Freezing one spin at a time: a lower bound for a C₁₃H₁₃ anion with one hexagon in the Hubbard model

The neutral parent is C₁₃H₁₃, with the SMILES [CH2]c1c(C=C)cccc1C(=C)C=C. Its 13 carbons, numbered in that order, have one π orbital each, and the 13 bonds are 1–2–3–4–5, 6–7–8–9–10–11, 12–13, 2–9, 3–6 and 10–12. The Hamiltonian is H = −t Σ hᵢⱼ + U Σ nᵢ↑nᵢ↓, where hᵢⱼ = Σσ (c†ᵢσ cⱼσ + h.c.) hops along a bond. Here t = 1 and U = 6, so energies are in units of t.

We bound E₀, the lowest energy of this finite lattice model with 14 π electrons, from below using only 13×13 matrices.

Bounds are rounded outwards (lower ones down, upper ones up), unless marked “about”. Gaps and percentages come from the printed numbers.

The Hückel levels are ±2.343, ±1.819, ±1.353, ±1.202, ±0.792, ±0.546 and 0, so 14 free electrons close a shell below a gap of 0.546. Minimizing the one-body part and the interaction separately gives about −10.11. From above, the best determinant found, which breaks spin symmetry with |n↑ − n↓| up to 0.94, gives 0.844 and a matrix-product state of bond dimension 200 gives E₀ ≤ −1.001, a correlation energy of 1.845.

Every multiplet has a state with seven electrons of each spin. Write H = H↑ + H↓, where H↑ has the up spins' one-body terms and half of the interaction. The down electrons don't move in H↑ (a Falicov–Kimball model), so its minimum is found by freezing them on seven atoms, raising those by 3, and filling the lowest seven levels. H↓ has the same minimum. There are 1,716 patterns, and all were bounded in interval arithmetic in 0.1 s. These are the lowest eight and the highest two. A bond is cut if just one of its ends holds a frozen electron.

frozen on | equivalent patterns | bonds cut | moving electrons there | energy ≥
{2, 3, 4, 6, 8, 10, 13} | 1 | 10 | 1.57 | −1.2188
{2, 4, 6, 8, 9, 10, 13} | 1 | 10 | 1.58 | −1.2022
{2, 4, 6, 7, 8, 10, 13} | 1 | 11 | 1.61 | −1.1674
{2, 4, 6, 8, 10, 12, 13} | 1 | 11 | 1.61 | −1.1604
{2, 4, 6, 8, 9, 10, 12} | 1 | 9 | 1.55 | −1.1253
{2, 4, 6, 8, 10, 11, 12} | 1 | 11 | 1.60 | −1.1037
{2, 3, 4, 6, 8, 11, 12} | 1 | 9 | 1.58 | −1.0791
{2, 3, 4, 6, 8, 10, 12} | 1 | 9 | 1.58 | −1.0637
{4, 5, 6, 7, 11, 12, 13} | 1 | 5 | 1.64 | 0.3875
{1, 2, 4, 5, 11, 12, 13} | 1 | 5 | 1.54 | 0.4268

With {2, 3, 4, 6, 8, 10, 13} frozen, the filled levels are −1.145, −0.648, −0.437, −0.332, −0.160, −0.047 and 1.551, and the next is 3.104. Before rounding, the filled levels add up to the table's first energy, so E₀ ≥ 2×(−1.2188) = −2.4376. That closes 84% of the distance from −10.11 to the upper bound and leaves 78% of the correlation energy.

Nothing yet makes the frozen and the moving electrons share one density, as the two spins do at Sᶻ = 0 in any multiplet. Adding Σ wᵢ(nᵢ↑ − nᵢ↓) to H↑ and subtracting it from H↓ leaves H unchanged, and keeps the halves mirror images. A moving electron now pays wᵢ and a frozen one −wᵢ. The table gives densities per spin and atom for the pattern above, each rounded on its own, and tuned values of w, with w₁ = 0.

atom | frozen | moving | trial state | w
1 | 0 | 0.94 | 0.55 | 0
2 | 1 | 0.23 | 0.57 | −0.17
3 | 1 | 0.53 | 0.56 | −0.16
4 | 1 | 0.21 | 0.52 | −0.11
5 | 0 | 0.94 | 0.51 | −0.02
6 | 1 | 0.23 | 0.54 | −0.1
7 | 0 | 0.88 | 0.56 | −0.11
8 | 1 | 0.13 | 0.55 | −0.1
9 | 0 | 0.85 | 0.57 | −0.15
10 | 1 | 0.16 | 0.54 | −0.17
11 | 0 | 0.94 | 0.52 | 0
12 | 0 | 0.88 | 0.51 | −0.11
13 | 1 | 0.07 | 0.51 | −0.02

lowest patterns now | bonds cut | filled levels' sum ≥ | Σw over the pattern | energy ≥
{2, 4, 6, 7, 8, 10, 13} | 11 | −1.7333 | −0.78 | −0.9533
{2, 5, 6, 7, 8, 10, 13} | 10 | −1.6421 | −0.69 | −0.9521
{2, 4, 6, 7, 8, 11, 12} | 10 | −1.6496 | −0.7 | −0.9496
{2, 5, 6, 7, 8, 11, 12} | 9 | −1.5583 | −0.61 | −0.9483
{3, 5, 6, 7, 9, 11, 13} | 9 | −1.5071 | −0.56 | −0.9471
{2, 5, 6, 8, 9, 10, 13} | 9 | −1.6769 | −0.73 | −0.9469

So E₀ ≥ 2×(−0.9533) = −1.9066, and the gap shrinks by 37%, to 49% of the correlation energy. For other U and electron numbers N the same steps give:

U | N | a lowest pattern at w = 0 | bonds cut | E₀ ≥ | with tuned w | E₀ ≤ (determinant)
−4 | 14 | {1, 3, 5, 7, 9, 11, 12} | 13 | −36.570 | −36.295 | −34.010
0.5 | 14 | {2, 4, 6, 8, 10, 12, 13} | 11 | −14.434 | −14.306 | −14.206
2 | 14 | {2, 4, 6, 8, 10, 12, 13} | 11 | −10.186 | −9.799 | −8.542
4 | 14 | {2, 3, 4, 6, 8, 10, 13} | 10 | −5.864 | −5.364 | −2.867
8 | 14 | {2, 3, 4, 6, 8, 10, 13} | 10 | 0.507 | 1.034 | 3.756
16 | 14 | {2, 3, 4, 6, 8, 10, 13} | 10 | 10.309 | 10.681 | 13.063
6 | 12 | {1, 5, 7, 9, 11, 12} | 10 | −8.438 | −7.907 | −5.156
6 | 16 | {2, 3, 4, 6, 7, 8, 9, 10} | 4 | 6.853 | 8.074 | 11.187